Temple's inequality for the spin-1 XXZ model on a triangle with a tail

The bonds ⟨ij⟩ are 1–2, 1–3, 2–3, 3–4. H = Σ J [Δ SᵢᶻSⱼᶻ − SᵢˣSⱼˣ − SᵢʸSⱼʸ], in the sector whose total Sᶻ is N below its maximum. Enclose the lowest eigenvalue E₀ for
  N = 4; J = 6 on 1–2, 3–4 and 2 elsewhere; Δ = −1/2

Bounds on energies and overlaps are rounded outwards (lower ones down, upper ones up). Percentages come from the rounded numbers as printed.

Label each site by its number m of steps down from Sᶻ = 1, and write each coefficient as ψ times the root of the product of the binomial coefficients C(2, m). No off-diagonal element is positive, so by Perron–Frobenius some ground state is nonnegative and has every symmetry. Up to the site permutation (1 2), and flipping all spins, the amplitudes (with their weights) are ψ₁ on 2200 (2), ψ₂ on 2110 (16), ψ₃ on 2101 (16), ψ₄ on 2020 (4), ψ₅ on 2011 (8), ψ₆ on 1120 (8), ψ₇ on 1111 (16). The weight w counts the configurations that share an amplitude, times that product. H is symmetric for the squared norm Σ wψ², and ⟨H⟩ = Σ wψ(Hψ)/Σ wψ². On the amplitudes, H acts as
  (Hψ)₁ = −4ψ₁ − 8ψ₂
  (Hψ)₂ = −ψ₁ − 6ψ₂ − 6ψ₃ − ψ₄ − 2ψ₆
  (Hψ)₃ = −6ψ₂ − 5ψ₃ − 2ψ₅ − 4ψ₇
  (Hψ)₄ = −4ψ₂ + 6ψ₄ − 12ψ₅ − 12ψ₆
  (Hψ)₅ = −4ψ₃ − 6ψ₄ + 3ψ₅ − 12ψ₇
  (Hψ)₆ = −4ψ₂ − 6ψ₄ + 3ψ₆ − 12ψ₇
  (Hψ)₇ = −4ψ₃ − 6ψ₅ − 6ψ₆

Delete row and column 7. What is left maps (4, 5, 4, 5, 3, 3) to (−56, −69, −56, −62, −37, −41), so none of its levels is below the smallest entry-by-entry ratio of the second vector to the first (Barta). By interlacing, the second level of these equations is at least β = −14. Then ⟨(H − E₀)(H − β)⟩ ≥ 0 gives E₀ ≥ ⟨H⟩ − σ²/(β − ⟨H⟩), for a state of variance σ² with ⟨H⟩ < β (Temple), while E₀ ≤ ⟨H⟩.

ψ = (2, 3, 3, 4, 4, 3, 3) has Hψ = (−32, −48, −53, −72, −60, −63, −54), and
  ⟨ψ|ψ⟩ = 8 + 144 + 144 + 64 + 128 + 72 + 144 = 704
  ⟨ψ|Hψ⟩ = −128 − 2304 − 2544 − 1152 − 1920 − 1512 − 2592 = −12152
  ⟨Hψ|Hψ⟩ = 2048 + 36864 + 44944 + 20736 + 28800 + 31752 + 46656 = 211800
So ⟨H⟩ = −12152/704 = −1519/88 ≤ −17.2613 and σ² = 211800/704 − (12152/704)² ≈ 2.8976. In terms of the three sums, Temple's bound is (β⟨ψ|Hψ⟩ − ⟨Hψ|Hψ⟩)/(β⟨ψ|ψ⟩ − ⟨ψ|Hψ⟩), so E₀ ≥ [−14·(−12152) − 211800]/[−14·704 + 12152] = −5209/287 ≥ −18.1499.

ψ = (6, 10, 11, 16, 14, 14, 12) has Hψ = (−104, −176, −191, −280, −242, −238, −212), and
  ⟨ψ|ψ⟩ = 72 + 1600 + 1936 + 1024 + 1568 + 1568 + 2304 = 10072
  ⟨ψ|Hψ⟩ = −1248 − 28160 − 33616 − 17920 − 27104 − 26656 − 40704 = −175408
  ⟨Hψ|Hψ⟩ = 21632 + 495616 + 583696 + 313600 + 468512 + 453152 + 719104 = 3055312
So ⟨H⟩ = −175408/10072 ≤ −17.4154 and σ² = 3055312/10072 − (175408/10072)² ≈ 0.0506. Then E₀ ≥ [−14·(−175408) − 3055312]/[−14·10072 + 175408] = −1499/86 ≥ −17.4303. This state's squared overlap with the ground state is at least (β − ⟨H⟩)/(β − E₀) (Eckart), and so by the lower bound at least 0.995.

Hence −17.4303 ≤ E₀ ≤ −17.4154, a gap of 0.11% of the trial energy's depth below the best unsymmetrized configuration (at −4). Numerically (uncertified) E₀ ≈ −17.4173, so the lower bound has 87% of the slack.